Driven two-photon Jaynes–Cummings model: which of two sectors lies lower

A doublet (σz = ±1, σ₊ = σ₋† = |↑⟩⟨↓|) couples to an untruncated oscillator a. In units of a's quantum,
H = a†a + 2.5σz + 0.2(a²σ₊ + a†²σ₋) + (σ₊ + σ₋).
E₁ is the lowest energy among the states that H connects to |0,↓⟩ (no quanta), and E₂ the same for |1,↓⟩. Enclose E₂ − E₁.

Bounds are rounded outwards (lower ones down, upper ones up), and pivots are rounded down. Gaps come from the printed numbers.

First sector. a²σ₊ annihilates |0,↓⟩, and σ₊ and a†²σ₋ alternately generate |0,↓⟩, |0,↑⟩, |2,↓⟩, |2,↑⟩, |4,↓⟩, …. In this chain d(n) = ⟨n|H|n⟩ and β(n) = ⟨n−1|H|n⟩², counting sites from 0.
|2j,↓⟩: d(2j) = 2j − 2.5, β(2j) = 0.04(2j)(2j−1).
|2j,↑⟩: d(2j+1) = 2j + 2.5, β(2j+1) = 1.
Thus d = −2.5, 2.5, −0.5, 4.5, 1.5, 6.5, 3.5, 8.5, … and β = 0, 1, 0.08, 1, 0.48, 1, 1.2, 1, ….

Second sector. a²σ₊ annihilates |1,↓⟩, and σ₊ and a†²σ₋ alternately generate |1,↓⟩, |1,↑⟩, |3,↓⟩, |3,↑⟩, |5,↓⟩, ….
|2j+1,↓⟩: d(2j) = (2j+1) − 2.5 = 2j − 1.5, β(2j) = 0.04(2j+1)(2j).
|2j+1,↑⟩: d(2j+1) = (2j+1) + 2.5 = 2j + 3.5, β(2j+1) = 1.
Thus d = −1.5, 3.5, 0.5, 5.5, 2.5, 7.5, 4.5, 9.5, … and β = 0, 1, 0.24, 1, 0.8, 1, 1.68, 1, ….

In the first sector, ψ = (10, −2) has Σψ² = 104 and Σdψ² = −250 + 10 = −240, and the links subtract 2(20√1) ≥ 40, so ⟨H⟩ ≤ (−240 − 40)/104 ≤ −2.692. For any weight q > 0, a link can lower the energy by at most qψ(n)² + (β/q)ψ(n−1)², by a completed square. So H ≥ diag R, with R(n) = d(n) − q(n) − β(n+1)/q(n+1) and q(0) = 0. In the second sector, q(2j) = 0.64(2j+1) and q(2j+1) = 6.25 give, for n ≥ 1,
R(2j) = 2j − 1.5 − 0.64(2j+1) − 0.16 = 0.72j − 2.3,
R(2j+1) = 2j + 3.5 − 6.25 − 0.0625(2j+2) = 1.875j − 2.875.
Beyond site 3, R(n) ≥ R(4) = −0.86 ≥ x = −1.698, so there the pivots of H − x, eliminated inwards by p(n) = d(n) − x − β(n+1)/p(n+1), are at least q(n). From q(4) = 3.2, rounding down:
p(3): 7.198 − 0.8/3.2 → 6.948
p(2): 2.198 − 1/6.948 → 2.054
p(1): 5.198 − 0.24/2.054 → 5.081
p(0): 0.198 − 1/5.081 → 0.001
All are positive, so E₂ ≥ −1.698 > −2.692 ≥ E₁.

Conversely, for E₂, ψ = (20, −4, 1) has Σψ² = 417 and Σdψ² = −600 + 56 + 0.5 = −543.5, and the links subtract 2(80√1 + 4√0.24) ≥ 163.91, so ⟨H⟩ ≤ (−543.5 − 163.91)/417 ≤ −1.696. For E₁, q(2j) = 0.8(2j) and q(2j+1) = 6.25 give
R(2j) = 2j − 2.5 − 0.8(2j) − 0.16 = 0.4j − 2.66,
R(2j+1) = 2j + 2.5 − 6.25 − 0.05(2j+1) = 1.9j − 3.8.
Beyond site 3, R(n) ≥ R(4) = −1.86 ≥ x = −2.695, and from q(4) = 3.2:
p(3): 7.195 − 0.48/3.2 → 7.045
p(2): 2.195 − 1/7.045 → 2.053
p(1): 5.195 − 0.08/2.053 → 5.156
p(0): 0.195 − 1/5.156 → 0.001
Hence 0.994 ≤ E₂ − E₁ ≤ −1.696 + 2.695 = 0.999.

With more digits, and the two gaps' sum relative to the splitting of about 0.997:
last site kept | E₁ | E₂ | both gaps/splitting | decided | time
1 | [−2.6944, −2.6925] | [−1.6972, −1.6925] | 0.0066 | yes | 5 ms
2 | [−2.69400, −2.69389] | [−1.69689, −1.69656] | 4.4e-4 | yes | 5 ms
3 | [−2.6939865, −2.6939843] | [−1.696853, −1.696841] | 1.4e-5 | yes | 4 ms
So 0.997131 ≤ E₂ − E₁ ≤ 0.997146 from the last row, against 1 without the coupling. The last row's upper states have ⟨a†a⟩ ≈ 0.00140 and ⟨σz⟩ ≈ −0.927, against ⟨a†a⟩ ≈ 1.00 and ⟨σz⟩ ≈ −0.925 (uncertified).

With the couplings scaled by λ:
λ | E₂ − E₁
0.25 | [0.999, 1.000]
0.5 | [0.999, 1.000]
0.75 | [0.999, 1.000]
1 | [0.997, 0.998]
1.25 | [0.993, 0.994]
1.5 | [0.987, 0.988]
2 | [0.965, 0.966]